Is there a gap in a chain of 3 species with biased exchange?

Each site of an infinite chain has the states |0⟩, |1⟩, |2⟩, and H = Σhᵢ, where hᵢ acts on 2 consecutive sites as P₁ + P₂ + 3P₃ + (1/4)P₄, with orthogonal projectors on
P₁: |01⟩ − 4|10⟩
P₂: |02⟩ − 4|20⟩
P₃: 2|12⟩ − 3|21⟩
P₄: |22⟩
Bound Δ, the infimum of the positive spectrum over all finite defects and domain walls between zero-energy states.

All bounds are rounded outwards (lower ones down, upper ones up). The percentage after “at least” comes from the printed bounds, and is rounded down.

The moves conserve the counts N(1) and N(2). Up to period 3, the repeating patterns on which no term acts are 0 and 1.

Upper bounds. H maps a finite defect in such patterns only to other shapes and positions of it, and any positive level among these is at least Δ (z is the Bloch phase per step, tried at ±1). A search of hundreds of defects for low levels gave these examples:
- …000 1 000… only hops, in steps of 1. On it 17H = 17 − 4z − 4z⁻¹. At z = 1 this is 9/17.
- …111 2 111… only hops, in steps of 1. On it 13H = 39 − 18z − 18z⁻¹. At z = 1 this is 3/13.

On 3 sites, h₁+h₂ splits the strings on which it acts into connected classes:
001 010 100 (and 2 more with this spectrum): [[1,−4,0], [−4,17,−4], [0,−4,16]]/17, eigenvalues 0, 13/17, 21/17
012 021 102 120 201 210: [[217,−306,−52,0,0,0], [−306,472,0,0,−52,0], [−52,0,221,−52,0,0], [0,0,−52,412,0,−306], [0,−52,0,0,221,−52], [0,0,0,−306,−52,667]]/221, characteristic polynomial x(17x − 13)(17x − 21)(289x³ − 2312x² + 5475x − 3372), eigenvalues 0, 13/17, 0.955, 21/17, 3.08, …
022 202 220: [[21,−16,0], [−16,68,−16], [0,−16,81]]/68, characteristic polynomial 4624x³ − 11560x² + 8125x − 1317, eigenvalues 0.231, 0.902, 1.37
112 121 211: [[12,−18,0], [−18,39,−18], [0,−18,27]]/13, eigenvalues 0, 21/13, 57/13
122 212 221: [[61,−72,0], [−72,156,−72], [0,−72,121]]/52, characteristic polynomial 2704x³ − 17576x² + 25405x − 3999, eigenvalues 0.179, 1.85, 4.47
222: 1/2

Lower bounds. Let εₘ be the least nonzero level of m consecutive terms with open ends. Terms more than 1 apart commute, so their products are ≥ 0, and ‖h‖ ≤ 3. Squaring the block and adding its translates, as Knabe did, then gives Δ ≥ (mεₘ − 3)/(m − 1), which no length below makes positive. A semidefinite program also finds a γ for which H² − γH splits into positive m-term pieces and positive distant products, so Δ ≥ γ.
m | largest matrix | εₘ ≥ | in the class of | unknowns in the program | γ | seconds
2 | 6 | 0.1789 | 122 | 4 | 0.230769 | 0.03
3 | 12 | 0.1507 | 1122 | – | not run | <0.01
4 | 30 | 0.1377 | 11122 | – | not run | 0.01
5 | 90 | 0.1312 | 111122 | – | not run | 0.04
6 | 210 | 0.1278 | 1111122 | – | not run | 0.1

A short certificate, checked exactly, is M = {h₁,h₂} + ΣᵢΣ_P aᵢ(P) g(P) Pᵢ ≥ 0, where h = Σg(P) P:
projector | g | a₁, a₂ | g − Σa
P₁, P₂ | 1 | 1/2, 7/26 | 3/13
P₃ | 3 | 18/13, 18/13 | 3/13
P₄ | 1/4 | −1/2, 27/52 | 3/13
The anticommutators have total weight 1 at distance 1, as in H², and farther terms commute and have products ≥ 0. So the translates of M add up to at most H² − (3/13)H, and Δ ≥ 3/13. On each class of connected states on which a term acts, M is
001 010 100 (and 2 more with this spectrum): [[119,−580,416], [−580,2957,−2548], [416,−2548,3536]]/7514, eigenvalues 0, 0.0954, 0.785
012 021 102 120 201 210: eigenvalues 0, 0.0954, 0.332, 0.785, 4.70, …
022 202 220: eigenvalues 0.0955, 0.309, 0.980
112 121 211: [[216,−540,324], [−540,1350,−810], [324,−810,486]]/169, eigenvalues 0 (×2), 12.1
122 212 221: eigenvalues 0.0120, 0.736, 12.9
222: 27/208

The certificate meets the last defect's level, so Δ = 3/13 exactly. The level ε₆ ≤ 0.1279, with <1, 1, 3, 8, 21, 67% of its energy on successive terms, lies at least 44% below Δ: the ends put it inside the bulk gap.